An organic radical with 5 nuclei, in a field

An electron spin 1/2 has H = 20 Sᶻ + Σ A S·I (model values, MHz) with 4 × ¹H (I = 1/2, A = 2) and 1 × ¹³C (I = 1/2, A = −30). Bound the lowest energy E at M = Sᶻ + Σ Iᶻ = 0 and 1.

Bounds are rounded outwards (lower ones down, upper ones up), and the pieces' minima and the coefficients in Hψ/ψ are rounded down. Gains and percentages come from the printed bounds.

A star of bonds has no sign problem, so by Perron–Frobenius each group's total spin K is maximal in the lowest state, K = (2, 1/2). Give each a piece A S·K + βSᶻ − μm, with m = Sᶻ + Kᶻ. These sum to H − μM if Σβ = 20 + μ, and then E ≥ μM + the sum of their minima. Their lower Breit–Rabi levels are −A/4 − μm − ½√(A²(K+½)² + 2Aβm + β²), or AK/2 ± β/2 − μm in the stretched states m = ±(K+½). With μ = 0, β = (20, 0) gives E ≥ −12.173 − 7.500 = −19.673 at every M.

Barta's bound is E ≥ min Hψ/ψ for any ψ > 0, with the off-diagonal elements made negative. View a group as 2K qubits with n up, and take ψ = Π zⁿ. To the diagonal energy, flip-flops add −Σ|A|z(2K − n)/2 with the electron up, and −Σ|A|n/(2z) with it down.

M = 0. The basis state Sᶻ = −1/2, Kᶻ = (1, −1/2) gives E ≤ −(20 + 2×1 + 30×1/2)/2 = −18.5. With μ = −0.97 the minima are:
  A = 2, β = 20.9, at m = 1/2: −0.5 + 0.485 − ½√(5² + 41.8 + 20.9²) ≥ −11.236
  A = −30, β = −1.87, at m = −1 (stretched): −7.5 + 0.935 − 0.97 ≥ −7.535
So E ≥ −11.236 − 7.535 = −18.771. With z = (6.8, 1), Hψ/ψ is at least:
  electron up, Σn = 2: −26.7 + 7.8n₁, least at (1, 1): −18.9
  electron down, Σn = 3: −15.5 − 1.148n₁, least at (3, 0): −18.944
So E ≥ −18.944 by Barta. Diagonalizing 4 states certifies [−18.77045, −18.77044], with ⟨Kᶻ⟩ ≈ (0.98, −0.49).

M = 1. The basis state Sᶻ = −1/2, Kᶻ = (2, −1/2) gives E ≤ −(20 + 2×2 + 30×1/2)/2 = −19.5. With μ = −0.895 the minima are:
  A = 2, β = 20.805, at m = 3/2: −0.5 + 1.3425 − ½√(5² + 124.83 + 20.805²) ≥ −11.227
  A = −30, β = −1.7, at m = −1 (stretched): −7.5 + 0.85 − 0.895 ≥ −7.545
So E ≥ −11.227 − 7.545 − 0.895 = −19.667. With z = (11, 1), Hψ/ψ is at least:
  electron up, Σn = 3: −43.5 + 12n₁, least at (2, 1): −19.5
  electron down, Σn = 4: −15.5 − 1.091n₁, least at (4, 0): −19.864
So E ≥ −19.864 by Barta. Diagonalizing 4 states certifies [−19.666584, −19.666583], with ⟨Kᶻ⟩ ≈ (1.99, −0.49).

Each bound's distance from the upper end of E's enclosure, relative to that end's gain below the basis state. The last two bounds optimize a log ψ that is quadratic in the n's:
M | gain | pieces | Barta | quadratic, lower | quadratic, upper
0 | 0.27044 | 0.21% | 64% | −18.77045 (<0.01%) | −18.77044 (<0.01%)
1 | 0.166583 | 0.25% | 119% | −19.666584 (<0.01%) | −19.666583 (<0.01%)